Random springs in a harmonic triangular lattice: the zero-point energy

Atoms of mass 1 on the infinite triangular lattice have one displacement x each. A site has 6 neighbours. A bond costs ½K(x_i − x_j)², with K = 1. Independently, with probability 1/2, each bond has its stiffness multiplied by 4.
Bound the quantum ground-state energy per atom, e, with ħ = 1.

Bounds and ranges, including those in percent, are rounded outwards (lower ends down, upper ends up). Gaps and other percentages come from the printed bounds.

Let ξ = 1 or 4 be the factor on a bond's stiffness, so that ξ_k = ⟨ξᵏ⟩ = 5/2, 17/2, 65/2, 257/2, 1025/2. With D the force-constant matrix in mass-weighted coordinates, e = ½ tr √D per atom. This is 1.18522 to 1.18525 if every ξ = 1, and 2.37044 to 2.37049 if every ξ = 4. It is jointly concave in the ξ's and, as a trace norm, jointly convex in their square roots. By Jensen's inequality, the uniform crystal with ξ = 5/2 gives e ≤ 1.8741, and that with ξ = 9/4 = ⟨√ξ⟩² gives e ≥ 1.7778. The latter is also the energy of two pure domains, up to rounding.

At most μ₀ = 1 mode per atom can have ω > 0. The moments μ_k = tr Dᵏ per atom are sums over closed walks on the springs. Staying on one has the weight K(1/m_i + 1/m_j), and stepping to another at the same atom ±K/m. Using one bond j times brings a factor ξ_j:
μ₁ = 6ξ₁ = 15
μ₂ = 12ξ₂ + 30ξ₁² = 579/2
μ₃ = 24ξ₃ + 180ξ₁ξ₂ + 108ξ₁³ = 12585/2
μ₄ = 48ξ₄ + 480ξ₁ξ₃ + 270ξ₂² + 1404ξ₁²ξ₂ + 192ξ₁⁴ = 146763
μ₅ = 96ξ₅ + 1200ξ₁ξ₄ + 1500ξ₂ξ₃ + 4860ξ₁²ξ₃ + 5400ξ₁ξ₂² + 6240ξ₁³ξ₂ − 540ξ₁⁵ = 28701225/8

Now 2e sums ω over the modes, and μ_k sums ω²ᵏ. By Hölder's inequality, e ≤ ½√(μ₀μ₁) ≤ 1.9365 and e ≥ ½√(μ₁³/μ₂) ≥ 1.7071. Polynomials that are nonnegative for ω ≥ 0 and have no odd power beyond ω, summed over the modes, do better:
(ω − 3)²(ω − 5)²(ω² + 16ω + 79) = ω⁶ − 83ω⁴ + 3811ω² − 15360ω + 17775 ≥ 0, so 30720e ≤ 17775μ₀ + 3811μ₁ − 83μ₂ + μ₃, or e ≤ 1.8622.
ω(ω − 3)²(ω − 5)²(79ω³ + 1264ω² + 7201ω + 15360) = 79ω⁸ − 5597ω⁶ + 145549ω⁴ − 2066175ω² + 3456000ω ≥ 0, so 6912000e ≥ 2066175μ₁ − 145549μ₂ + 5597μ₃ − 79μ₄, or e ≥ 1.8057.

Such polynomials with n double roots need the moments up to μ_2n, and the best roots are Gauss nodes. The moments are exact, from an expansion in the fluctuations of ξ with the listed number of terms.
n | μ_2n/μ_(2n−1) | terms | e ≥ | e ≤ | gap/upper bound | seconds from n − 1 to n
2 | 23.3 | 208 | 1.809 | 1.861 | 2.8% | 0.004
3 | 25.3 | 2244 | 1.8311 | 1.8505 | 1.0% | 0.01
4 | 26.5 | 22551 | 1.8380 | 1.8476 | 0.52% | 0.09
5 | 27.3 | 220089 | 1.8411 | 1.8464 | 0.29% | 1
6 | 27.9 | 2104750 | 1.8426 | 1.8459 | 0.18% | 15
In all, 1.8426 ≤ e ≤ 1.8459.

The random mixture lies 3.6% to 3.9% above two pure domains. At other probabilities, with n = 5:
probability | μ₁ | μ₂ | e ≥ | e ≤ | excess over domains
0.1 | 7.8 | 80.7 | 1.3258 | 1.3316 | 1.6% to 2.2%
0.25 | 10.5 | 148.875 | 1.5303 | 1.5365 | 3.2% to 3.8%
0.75 | 19.5 | 463.875 | 2.1181 | 2.1225 | 2.1% to 2.4%
0.9 | 22.2 | 584.7 | 2.2708 | 2.2747 | 0.8% to 1.1%